Delsarte–Yudin and Cohn–Woo three-point bounds for 25 particles on the sphere S³ with the Gaussian core exp(−4r²)

N = 25 classical particles lie on the unit sphere in ℝ⁴, and r is the chord between two. The energy E sums exp(−4r²) over all 300 pairs, and E₀ is its minimum.

Bounds are rounded outwards (lower ones down, upper ones up). The percentages that pairs and triples leave or close come from the printed bounds, and shares of the slack are rounded so that they add up.

With t = x·y = 1 − r²/2, a pair has f(t) = exp(8t − 8). The zonal polynomials of S³ are P₁ = t, P₂ = (4t² − 1)/3, P₃ = 2t³ − t, P₄ = (16t⁴ − 12t² + 1)/5, P₅ = (16t⁵ − 16t³ + 3t)/3, P₆ = (64t⁶ − 80t⁴ + 24t² − 1)/7, … By the addition theorem, each structure factor S_k = 1 + (2/25) Σ_pairs P_k(t) is a sum of squares. For h = Σ c_k P_k,
E = 312.5 c₀ − 12.5 h(1) + Σ_pairs (f − h) + 12.5 Σ_(k≥1) c_k S_k,
so E₀ ≥ 312.5 c₀ − 12.5 h(1) if h ≤ f and c₁, c₂, … ≥ 0.

Where should h touch f? The uniform moments are ⟨t^j⟩ = 0, 1/4, 0, 1/8, 0, 5/64, … If S₁ to S_m vanished, a particle's 24 partners would have Σ t^j = 25⟨t^j⟩ − 1 = −1, 21/4, −1, 17/8, −1, 61/64, … up to j = m. Rule m, the Gauss or Radau quadrature for these sums, puts w partners at each root t of a polynomial. As f's derivatives are nonnegative, its Hermite interpolant there is an h ≤ f. Each has c_k ≥ 0, and proves E₀ ≥ 12.5 Σ w f. The last column is the rule's own 1 + Σ w P_(m+1)(t), which no real configuration can make negative. All entries are calculated from the unrounded t and w.
m | polynomial | t (w) | f(t) | lower bound | S_(m+1)
1 | 24t + 1 | −1/24 (24) | 0.0002404 | 0.07 | −6.9
2 | (t + 1)(92t − 17) | −1 (4.59), 0.185 (19.41) | 1.125×10⁻⁷, 0.001471 | 0.35 | −6.9
3 | 80t² + 12t − 17 | −0.542 (11.14), 0.392 (12.86) | 4.389×10⁻⁶, 0.007722 | 1.241 | −2.8
4 | (t + 1)(102t² − 10t − 17) | −1 (1.45), −0.362 (12.08), 0.460 (10.48) | 1.125×10⁻⁷, 1.851×10⁻⁵, 0.01332 | 1.747 | −1.6
5 | 22t³ + 12t² − 7t − 2 | −0.801 (3.8), −0.233 (10.85), 0.488 (9.35) | 5.530×10⁻⁷, 5.221×10⁻⁵, 0.01665 | 1.953 | 1.6
At m = 6, the rule has a root outside (−1, 1). Rule 5 has S₇ = 4.1, S₈ = −0.13, S₉ = −0.87, S₁₀ = 1.5, S₁₁ = 0.92. Imposing S_k ≥ 0 up to k = 20 gives 1.976.

For an explicit h of degree 5, round the nodes to −0.8, −0.8, −0.2, −0.2, 0.5, 0.5 (doubled where h is tangent). Calculated unrounded and shown to 5 decimals (or to one digit where that would give 0), f's divided differences are
order 0: 6×10⁻⁷, 6×10⁻⁷, 0.00007, 0.00007, 0.01832, 0.01832
order 1: 4×10⁻⁶, 0.00011, 0.00054, 0.02607, 0.14653
order 2: 0.00018, 0.00072, 0.03647, 0.17208
order 3: 0.0009, 0.0275, 0.19373
order 4: 0.02047, 0.12787
order 5: 0.08262
h = 6×10⁻⁷ + (4×10⁻⁶)(t + 0.8) + 0.00018(t + 0.8)² + 0.0009(t + 0.8)²(t + 0.2) + 0.02047(t + 0.8)²(t + 0.2)² + 0.08262(t + 0.8)²(t + 0.2)²(t − 0.5)
= −0.0003 − 0.0034t + 0.00071t² + 0.06826t³ + 0.1444t⁴ + 0.08262t⁵
= 0.01793 + 0.05655 P₁ + 0.08176 P₂ + 0.07544 P₃ + 0.04512 P₄ + 0.01549 P₅.
Here f − h = (t + 0.8)²(t + 0.2)²(t − 0.5)² f⁽⁶⁾(ξ)/720 ≥ 0, h(1) = 0.29229 and E₀ ≥ 1.94.

Could real particles follow rule 5? Call its shells A, B, C. The polynomials ℓ_a = Σ ℓ_ak P_k that are 1 on shell a and 0 on the others are 0.1863 − 0.3487 P₁ + 1.0235 P₂, 0.3441 − 0.7639 P₁ − 1.8309 P₂, 0.4696 + 1.1126 P₁ + 0.8074 P₂. Sums of their products would be uniform averages, so a pair in shell c, at t, would carry 25 Σ ℓ_ak ℓ_bk P_k(t)/n_k − ℓ_a(1)δ_bc − ℓ_b(1)δ_ac triangles with the other sides a and b, where n_k = 1, 4, 9 counts harmonics. The table uses the unrounded t and ℓ, and takes each triangle on one of its sides.
ab on c | Gram determinant | count
AA on A | −1.953 | 0.056
AB on A | −0.636 | −0.198
AC on A | 0.105 | 2.938
BB on A | 0.164 | 4.9
BC on A | 0.248 | 6.151
CC on A | −0.5 | 0.262
BB on B | 0.813 | 4.181
BC on B | 0.706 | 3.958
CC on B | 0.359 | 3.242
CC on C | 0.518 | 4.483
The count is negative for AB on A. The count is positive, although a negative determinant forbids the triangle, for AA on A and CC on A.

For three distinct particles x, y, z let u = x·y, v = x·z, p = y·z − uv and q = (1 − u²)(1 − v²). The zonal polynomials of the azimuths about x become Q₀ = 1, Q₁ = p, Q₂ = (3p² − q)/2, Q₃ = (5p³ − 3pq)/2, Q₄ = (35p⁴ − 30p²q + 3q²)/8, Q₅ = (63p⁵ − 70p³q + 15pq²)/8, … Averaged over triples, M_k[i, j] = 23⟨u^i v^j Q_k⟩ + ⟨u^(i+j) (1 − u²)^k⟩ is positive semidefinite, by the same addition theorem, and the Gram determinant requires q ≥ p². A semidefinite program adds this up to total degree D, and interval arithmetic verifies its bound.
D | moments | nearest shells t (w) with w > 0.06, uncertified | lower bound | seconds
10 | 66 | −0.84 (2.7), −0.46 (4.2), −0.16 (7.9), 0.49 (9), 0.58 (0.1) | 1.983 | 0.7
12 | 101 | …, −0.52 (1.5), −0.43 (2.5), −0.17 (7.9), 0.34 (1), 0.5 (8.3) | 2.0076 | 0.9
14 | 146 | …, −0.62 (2.1), −0.32 (5.7), −0.11 (4.9), 0.42 (2.6), 0.51 (6.6) | 2.0215 | 5.4
16 | 203 | …, −0.4 (3.7), −0.2 (6.1), 0.04 (1.5), 0.44 (3.7), 0.53 (5.4) | 2.0376 | 15

The best of 1000 numerical descents has, numerically, 6 kinds of site (6 + 6 + 6 + 3 + 2 + 2), with t from −0.914 to 0.597. Its verified energy gives 2.0376 ≤ E₀ ≤ 2.0866. Pairs alone leave 5.3% of the upper bound. Triples close 6.3% of that at D = 10, 28.6% at D = 12, 41.1% at D = 14 and 55.7% at D = 16, leaving 2.3%.

At D = 14 the gain over pairs (uncertified) falls to 85% without M₀, 6% without M₁, 42% without M₂, 61% without M₃, 92% without M₄ and 91% without M₅. It stays above 95% without q ≥ p². These tests don't cover the other constraints. At D = 16, S₁ to S₉ are 0, 0.0029, 0.00018, 0.0064, 0.021, 2.1, 2.8, 0.44, 0.14 in the relaxed optimum (where 0 means under 10⁻⁴) and 9.0×10⁻⁶, 0.00012, 0.0025, 0.0094, 0.090, 2.1, 2.8, 0.22, 0.29 in the trial. On the trial, the certificate's slack comes from penalized triangles (29%), M₄ (25%), M₃ (19%), M₂ (8%), M₅ (7%) and smaller terms (12%).